Umbrella motion of bromochloroborane

Let x measure the pyramidal distortion at B in bromochloroborane (SMILES ClBBr), as mass-weighted distance from planarity along a relaxed path, in units of 0.76 √u Å. In cm⁻¹, on the whole line,

H = −29.2 d²/dx² + V, V = 5056x² − 1053x⁴ + 205x⁶.

V was fitted to CCSD(T)/def2-TZVPP energies for |x| ≤ 1.4 (rms error 2 cm⁻¹); the rounded numbers define H. Bound the lowest even and odd levels, E₀ and E₁, and their difference δ. All claims are about this model, not about experiment.

Bounds, including derived ones and any figure marked "at most", are rounded outwards (lower ones down, upper ones up). Widths, ratios and the percentage come from the printed numbers.

V has a single minimum, at x = 0, with harmonic quantum 768.5. A tangent to V as a function of x² is an oscillator that lies under it:

V ≈ −0.02 + 3703.8x² + (0.003 + 205x²)(x² − 2.5683)².

Dropping the last term gives E₀ ≥ 328.8, from −0.02 + √(29.2·3703.8). That falls short of the best upper bound below by 13% of the zero-point energy, 379.7. The tangent at x² = 2.569 gives E₁ ≥ 984.7, from −1.91 + 3√(29.2·3704.54).

Bazley and Fox keep part of what was dropped: R² ≥ RPR for any projector P. For that take

V = −3941.96 + 5005x² + (341 + 205x²)(x² − 3.4)².

Its oscillator has states |n⟩ at −3941.96 + 382.290(2n + 1), and R = x² − 3.4 has ⟨n|R|n⟩ = 0.03819(2n + 1) − 3.4 and ⟨n + 2|R|n⟩ = 0.03819√((n + 1)(n + 2)). The rest of V is 341R² + 205(xR)². With P on the first N states of a given parity (in the last square, on x times those), only finitely many levels move. For N = 1, R|0⟩ = −3.362|0⟩ + 0.05401|2⟩ and xR|1⟩ = −0.6421|0⟩ − 0.8763|2⟩ + 0.03656|4⟩, so the even block is

[378.7, 53.4, −4.8; 53.4, −1872.1, −6.6; −4.8, −6.6, −501.1],

with lowest eigenvalue at least −1874; the first unmoved even level is 1028. The smaller of the two bounds E₀, and is still below the tangent bound. Upper ends in the table are Ritz values in the same N + 2 states.

N | E₀ | E₁ | δ | width/final δ | time
1 | [−1874, 380] | [−1124, 1131] | [−1504, 3005] | 6.0 | 8 ms
2 | [−229, 380] | [511, 1131] | [131, 1360] | 1.6 | 7 ms
3 | [379.72312, 379.72337] | [1130.16736, 1130.16829] | [750.4439, 750.4452] | 1.7×10⁻⁶ | 9 ms
4 | [379.7233633, 379.7233648] | [1130.1682820, 1130.1682887] | [750.44491, 750.44493] | 2.7×10⁻⁸ | 9 ms

The two brackets separate at N = 2. At N = 2 the lower bound on E₀ is off by at most 610 and the upper one by at most 0.28. The last row also gives E₂ in [1862.8047, 1862.8064] and E₃ in [2578.1479, 2578.1502]. So the fundamental of bromochloroborane is 0.9765 times the harmonic one, and the next spacing, in [732.6364, 732.6382], is provably smaller than δ.

With the same V and other masses, and R chosen afresh for each:

change | kinetic coefficient | N | E₀ | δ | lower end/750.44491
D for H throughout | 21.1 | 4 | [323.356, 323.357] | [640.18, 640.19] | 0.853
T for H throughout | 18 | 4 | [298.887, 298.888] | [592.20, 592.21] | 0.789

Gaps and ratios use the printed bounds unless stated. Intermediate decimals and uncertified values are each rounded from full precision. The final bounds are the row N = 4, and the worked block is the row N = 1.